Weighted clusters for the spin-1/2 Heisenberg model on the line graph of the hyperkagome lattice, J = (1, 1, 1)

Spins 1/2 sit on the infinite line graph of the hyperkagome lattice (a site on each of its bonds, with two sites joined if those bonds meet). Its 3D cell has twelve sites (A1 to A12), and A7(0,0,−1) is A7 shifted by (0,0,−1) cells. Each cell's 36 bonds form three symmetry classes:
class 1, J₁ = 1: A1–A2, A1–A4, A2–A4, A3–A6, A3–A8, A5–A9, A5–A11, A6–A8, A7–A10, A7–A12, A9–A11, A10–A12 (making triangles)
class 2, J₂ = 1: A1–A3, A1–A7(0,0,−1), A2–A8, A2–A11, A3–A7, A4–A5, A4–A12(0,0,−1), A5–A12(0,−1,−1), A6–A9(−1,0,0), A6–A10, A8–A11(−1,0,0), A9–A10(0,−1,−1) (making chains)
class 3, J₃ = 1: A1–A8, A1–A12(0,0,−1), A2–A3, A2–A5, A3–A10, A4–A7(0,0,−1), A4–A11, A5–A10(0,−1,−1), A6–A7, A6–A11(−1,0,0), A8–A9(−1,0,0), A9–A12(0,−1,−1) (making chains)
H = Σ J Sᵢ·Sⱼ counts each bond once, with ħ = 1. Bound the ground-state energy per site, e.

Bounds are rounded outwards (lower ones down, upper ones up), and a tiny safety margin can shift even round values. Gaps and percentages come from the printed numbers.

Let c₁, c₂, c₃ be the means of ⟨S·S⟩ over each class. Then e = c₁ + c₂ + c₃. Adding angular momenta shows c₁ + c₂ + c₃ ≥ −3/4 on a triangle (A1, A3, A8). Multiplying by 1 gives e ≥ −0.7500.

Any state bounds e from above. These repeat a unit along the given cell vectors, perhaps with commuting or disjoint gates on top, so that interval arithmetic can evaluate them on the infinite lattice.
optimized unit | repeated by | e ≤
twelve unentangled spins | (1,0,0) (0,1,0) (0,0,1) | −0.25 + 10⁻⁶
twelve spins with 36 commuting gates exp(−iθSᶻSᶻ), one a bond, in local axes | (1,0,0) (0,1,0) (0,0,1) | −0.4292
one 16-site and one 8-site cluster | (1,1,2) (1,0,0) (0,1,0) | −0.4471
one 16-site and one 8-site cluster joined by five 4-site gates | (1,1,0) (1,0,1) (0,1,1) | −0.4725

For Anderson's cluster bound, spread one cell's total couplings, 12 for c₁, 12 for c₂ and 12 for c₃, over the matching terms in a cluster, to make an operator W. Averaged over its symmetry copies, ⟨W⟩ = 12e in the ground state, so e ≥ λ/12 for its lowest eigenvalue λ. The weights can be tuned, and other terms added with weights that cancel over equivalent places, since neither changes that average. These are six of 47 clusters tried with tuned weights, each the best trade-off of bound and simplicity in its size range, except III, picked as a weaker contrast:
I, a tetrahedron: A1, A2, A3, A8
II, a triangle with five of its nine neighbours: A1, A3, A8, A2, A6, A4, A10, A11(−1,0,0)
III, a tetrahedron with four of its ten neighbours: A1, A2, A3, A8, A7, A11, A7(0,0,−1), A11(−1,0,0)
IV, a class-1 triangle with its six neighbours and two further sites: A1, A2, A4, A3, A5, A8, A11, A7(0,0,−1), A12(0,0,−1), A6(0,0,−1), A9(0,1,0)
V, a class-1 triangle with its six neighbours and three further sites: A1, A2, A4, A3, A5, A8, A11, A7(0,0,−1), A12(0,0,−1), A6, A9, A10(0,0,−1)
VI, a tetrahedron with eight of its ten neighbours and four further sites: A1, A2, A3, A8, A5, A10, A9(−1,0,0), A12(0,0,−1), A7, A11, A7(0,0,−1), A11(−1,0,0), A9, A12, A5(−1,0,0), A10(0,0,−1)

The table has certified lower bounds on e, with the number of free weights in brackets. The gap is from a row's best bound to the best trial state's energy, relative to that energy's magnitude, 0.4725.
cluster | sites | bonds by class | equal weights | tuned weights | added pair terms | added four-site terms | gap | seconds
I | 4 | 2+2+2 | −0.7501 | none free | none free | none free | 59% | <0.1
II | 8 | 6+4+4 | −0.8399 | −0.6351 (11) | −0.6310 (18) | −0.6013 (82) | 27% | 0.3
III | 8 | 2+6+2 | −1.0115 | −0.7501 (1) | none free | none free | 59% | 0.2
IV | 11 | 6+6+8 | −0.7073 | −0.5461 (8) | −0.5456 (18) | not run | 15% | 0.4
V | 12 | 12+6+6 | −0.8221 | −0.5461 (2) | −0.5457 (3) | −0.5449 (11) | 15% | 0.8
VI | 16 | 14+6+6 | −0.9336 | −0.6299 (5) | −0.5974 (13) | not run | 26% | 20
On V, tuned weights close 79% of the gap from −0.8221, added pair terms 0.11% and added four-site terms 0.23%. The 12 sites of V beat the 16 of VI by 0.0525.

Number the sites of IV from 1 to 11. Each row's terms share its weight evenly.
for | terms | equal weight | mean in a ground state of that W | tuned weight
c₁ | 1–2, 2–3 | 4 | −0.251 | 5.43
c₁ | 1–3 | 2 | −0.005 | 2.72
c₁ | 4–6, 5–7 | 4 | −0.443 | 2.57
c₁ | 8–9 | 2 | −0.102 | 1.28
c₂ | 1–4, 3–5 | 4 | −0.481 | 3.99
c₂ | 1–8, 3–9 | 4 | −0.271 | 3.99
c₂ | 2–6, 2–7 | 4 | −0.371 | 4.02
c₃ | 1–6, 3–7 | 3 | 0.204 | 3.99
c₃ | 1–9, 3–8 | 3 | −0.077 | 3.99
c₃ | 2–4, 2–5 | 3 | 0.139 | 4.01
c₃ | 8–10, 9–11 | 3 | −0.604 | 0.01
Equal weights let c₃ be −0.604 on 8–10 but 0.204 on the equivalent 1–6. Tuning gives these two terms the weights 0.0050 and 2.0, and both means become −0.232 in a mixture of the tuned W's lowest states. For total Sᶻ = 1/2, 3/2, 5/2, 7/2, 9/2, W's lowest levels are −6.5535, −6.5534, −6.5474, −4.4719, 0.6069, and no other sector goes below the least of them. With these rounded weights, interval Cholesky factorization proves W ≥ −6.5535, so e ≥ −0.5462. The table's −0.5461 comes from a separate certificate, with the weights tuned to seven decimals.

That optimum still tells apart operators that the lattice makes equivalent. Added terms equalize the set below, the best of up to four tried, using three of the ten further free weights.
added terms | mean beforehand | weight
S·S on 1–5, 3–4 | 0.010 | 0.012
S·S on 1–7, 3–6 | 0.009 | 0.003
S·S on 2–8, 2–9 | 0.009 | 0.025
S·S on 8–11, 9–10 | −0.187 | −0.04
The eleven earlier weights are now 5.462, 2.698, 2.593, 1.247, 3.947, 3.946, 4.107, 3.965, 3.937, 4.068, 0.03. With this rounding, W ≥ −6.5486, so e ≥ −0.5458, a gain of 0.0004. The table's −0.5456 comes from a separate certificate, with all 18 free weights tuned to seven decimals.

The best lower bound is the table's entry for V with added four-site terms, whose certificate isn't printed. So −0.5449 ≤ e ≤ −0.4725, which is 0.2225 to 0.2949 below the unentangled state's −0.25. Diagonalizing 12 sites with periods (1,0,0) (0,1,0) (0,0,1) gives an uncertified −0.5372.
uncertified mean | optimum of cluster V | best trial state | difference × coefficient in e
c₁ | −0.0535 | −0.2171 | −0.1636
c₂ | −0.2457 | −0.1220 | 0.1237
c₃ | −0.2457 | −0.1335 | 0.1122
The last column adds up to 0.0723, which differs from cluster V's gap of 0.0724 owing to rounding.

Retuning cluster IV, without added terms, at other values of J₂ gives these bounds, beside its uncertified means:
J₂ | e ≥ | c₁ | c₂ | c₃
0.25 | −0.5929 | −0.19 | 0.11 | −0.43
0.5 | −0.5667 | −0.18 | 0.10 | −0.43
0.75 | −0.5458 | −0.17 | 0.07 | −0.43
1.25 | −0.6518 | −0.04 | −0.46 | −0.04
1.5 | −0.7698 | −0.03 | −0.48 | −0.02
2 | −1.0133 | −0.02 | −0.49 | −0.01
Used as a trial state at another J₂, the original ground state has energy e + (c₂)(J₂ − 1), which can't be below that row's bound. Since e ≤ −0.4725, J₂ = 2 gives c₂ ≥ (−1.0133 + 0.4725)/1 ≥ −0.541 and J₂ = 0.25 gives c₂ ≤ (−0.5929 + 0.4725)/(−0.75) ≤ 0.161.